Low levels of a power-law potential in six dimensions, bounded by tangent power laws

In the continuum in six dimensions, H = −∇² + V(r) (ħ = 1, mass ½), with V(r) = r^(5/4). A level (n,ℓ) has n radial nodes and angular momentum ℓ. Bound (0,0), (0,1), (1,1), (0,3), (2,0), (1,2), (0,4), (2,1) and (1,3), with errors relative to each level's kinetic energy.

Bounds are rounded outwards (lower ones down, upper ones up). Errors and gaps come from the printed numbers.

Here V′ = 1.25r^(1/4) is positive, and V″ = 0.3125/r^(3/4). If V is a convex function of h(r), each tangent c + a h lies below V and bounds every level from below, by min–max. Concavity gives upper bounds. Any contact radius t is valid. The tables round the best t, and give the tangent's a and c, the level in the potential a h, and the bound that results. Errors are measured from the middle of the node count's intervals, in the last table.

For h = −1/r, rV″ + 2V′ = 2.8125r^(1/4) is positive, so V is convex in h. Then a = 1.25t^(9/4) and c = 2.25t^(5/4). The Coulomb levels give E ≥ c − 0.25a²/N², with N = n + ℓ + 2.5. This is best where t³V′ = 1.25t^(13/4) equals 2N².
level | N | t | a | c | level of a h | lower | error
(0,0) | 2.5 | 2 | 5.946 | 5.351 | −1.414 | 3.93 | 29%
(0,1) | 3.5 | 2.5 | 9.8237 | 7.073 | −1.969 | 5.10 | 21%
(1,1) | 4.5 | 2.9 | 13.718 | 8.515 | −2.323 | 6.19 | 44%
(0,3) | 5.5 | 3.3 | 18.347 | 10.007 | −2.782 | 7.22 | 14%
(2,0) | 4.5 | 2.9 | 13.718 | 8.515 | −2.323 | 6.19 | 66%
(1,2) | 5.5 | 3.3 | 18.347 | 10.007 | −2.782 | 7.22 | 38%
(0,4) | 6.5 | 3.7 | 23.734 | 11.546 | −3.333 | 8.21 | 12%
(2,1) | 5.5 | 3.3 | 18.347 | 10.007 | −2.782 | 7.22 | 57%
(1,3) | 6.5 | 3.7 | 23.734 | 11.546 | −3.333 | 8.21 | 33%

For h = r², rV″ − V′ = −0.9375r^(1/4) is negative, so V is concave in h. Then a = 0.625/t^(3/4) and c = 0.375t^(5/4). The oscillator gives E ≤ c + M√a, with M = 4n + 2ℓ + 6. This is best where t³V′ = 1.25t^(13/4) equals 0.5M².
level | M | t | a | c | level of a h | upper | error
(0,0) | 6 | 2.3 | 0.3346 | 1.062 | 3.471 | 4.54 | 6.9%
(0,1) | 8 | 2.7 | 0.2967 | 1.298 | 4.358 | 5.66 | 5.1%
(1,1) | 12 | 3.5 | 0.24425 | 1.795 | 5.931 | 7.73 | 9.3%
(0,3) | 12 | 3.5 | 0.24425 | 1.7952 | 5.9306 | 7.726 | 3.3%
(2,0) | 14 | 3.8 | 0.22964 | 1.990 | 6.709 | 8.70 | 12%
(1,2) | 14 | 3.8 | 0.22964 | 1.990 | 6.709 | 8.70 | 8.0%
(0,4) | 14 | 3.8 | 0.22964 | 1.9896 | 6.7089 | 8.699 | 2.8%
(2,1) | 16 | 4.2 | 0.21303 | 2.255 | 7.385 | 9.64 | 11%
(1,3) | 16 | 4.2 | 0.21303 | 2.255 | 7.385 | 9.64 | 7.1%

For h = r, V″ = 0.3125/r^(3/4) is positive, so V is convex in h. Then a = 1.25t^(1/4) and c = −0.25t^(5/4). By scaling, E ≥ c + ε a^(2/3), where ε is a node-count bound for −∇² + r.
level | ε | t | a | c | level of a h | lower | error
(0,0) | 3.8175 | 2.2 | 1.52235 | −0.6698 | 5.0519 | 4.382 | 2.4%
(0,1) | 4.6581 | 2.7 | 1.60233 | −0.8653 | 6.3784 | 5.513 | 1.8%
(1,1) | 5.9857 | 3.3 | 1.68476 | −1.1119 | 8.4750 | 7.363 | 3.5%
(0,3) | 6.1486 | 3.4 | 1.6974 | −1.1542 | 8.7491 | 7.594 | 1.2%
(2,0) | 6.5415 | 3.6 | 1.7218 | −1.240 | 9.397 | 8.15 | 5.0%
(1,2) | 6.6696 | 3.7 | 1.73365 | −1.2829 | 9.6251 | 8.342 | 3.0%
(0,4) | 6.8284 | 3.8 | 1.74524 | −1.3264 | 9.8982 | 8.571 | 1.0%
(2,1) | 7.1898 | 4 | 1.7678 | −1.414 | 10.512 | 9.09 | 4.5%
(1,3) | 7.3214 | 4 | 1.76777 | −1.4142 | 10.7040 | 9.289 | 2.7%

For h = r^(3/2), rV″ − V′/2 = −0.3125r^(1/4) is negative, so V is concave in h. Then a = 5/(6t^(1/4)) and c = t^(5/4)/6. By scaling, E ≤ c + ε a^(4/7), where ε is a node-count bound for −∇² + r^(3/2).
level | ε | t | a | c | level of a h | upper | error
(0,0) | 4.9868 | 2.2 | 0.684247 | 0.4466 | 4.0147 | 4.462 | 2.3%
(0,1) | 6.409 | 2.7 | 0.65010 | 0.5768 | 5.0110 | 5.588 | 1.7%
(1,1) | 8.9709 | 3.4 | 0.61369 | 0.7695 | 6.7868 | 7.557 | 3.3%
(0,3) | 9.1125 | 3.5 | 0.60926 | 0.7979 | 6.8654 | 7.664 | 1.2%
(2,0) | 10.161 | 3.7 | 0.60085 | 0.8553 | 7.5948 | 8.46 | 4.7%
(1,2) | 10.27 | 3.8 | 0.59686 | 0.8843 | 7.6471 | 8.532 | 2.8%
(0,4) | 10.413 | 3.8 | 0.59686 | 0.8843 | 7.7536 | 8.638 | 0.98%
(2,1) | 11.427 | 4.1 | 0.5856 | 0.972 | 8.417 | 9.39 | 4.0%
(1,3) | 11.543 | 4.1 | 0.58563 | 0.9724 | 8.5022 | 9.475 | 2.5%

A validated node count gives the true levels. They are shown with the gap between the best bounds above and the uncertified kinetic energy and mean radius:
level | E between | envelope gap | ⟨T⟩ | ⟨r⟩
(0,0) | 4.4225 and 4.4226 | 4.7% | 1.70 | 2.20
(0,1) | 5.5514 and 5.5515 | 3.5% | 2.14 | 2.65
(1,1) | 7.4629 and 7.4630 | 6.8% | 2.87 | 3.33
(0,3) | 7.6298 and 7.6299 | 2.4% | 2.93 | 3.43
(2,0) | 8.310 and 8.311 | 9.7% | 3.20 | 3.60
(1,2) | 8.4396 and 8.4397 | 5.8% | 3.25 | 3.68
(0,4) | 8.6055 and 8.6056 | 2.0% | 3.31 | 3.78
(2,1) | 9.248 and 9.249 | 8.4% | 3.56 | 3.93
(1,3) | 9.3849 and 9.3850 | 5.2% | 3.61 | 4.01

Of the eight steps between these levels in order of energy, the envelopes prove (0,0) < (0,1), (0,1) < (1,1), (1,1) < (0,3), (0,3) < (2,0), (1,2) < (0,4) and (0,4) < (2,1).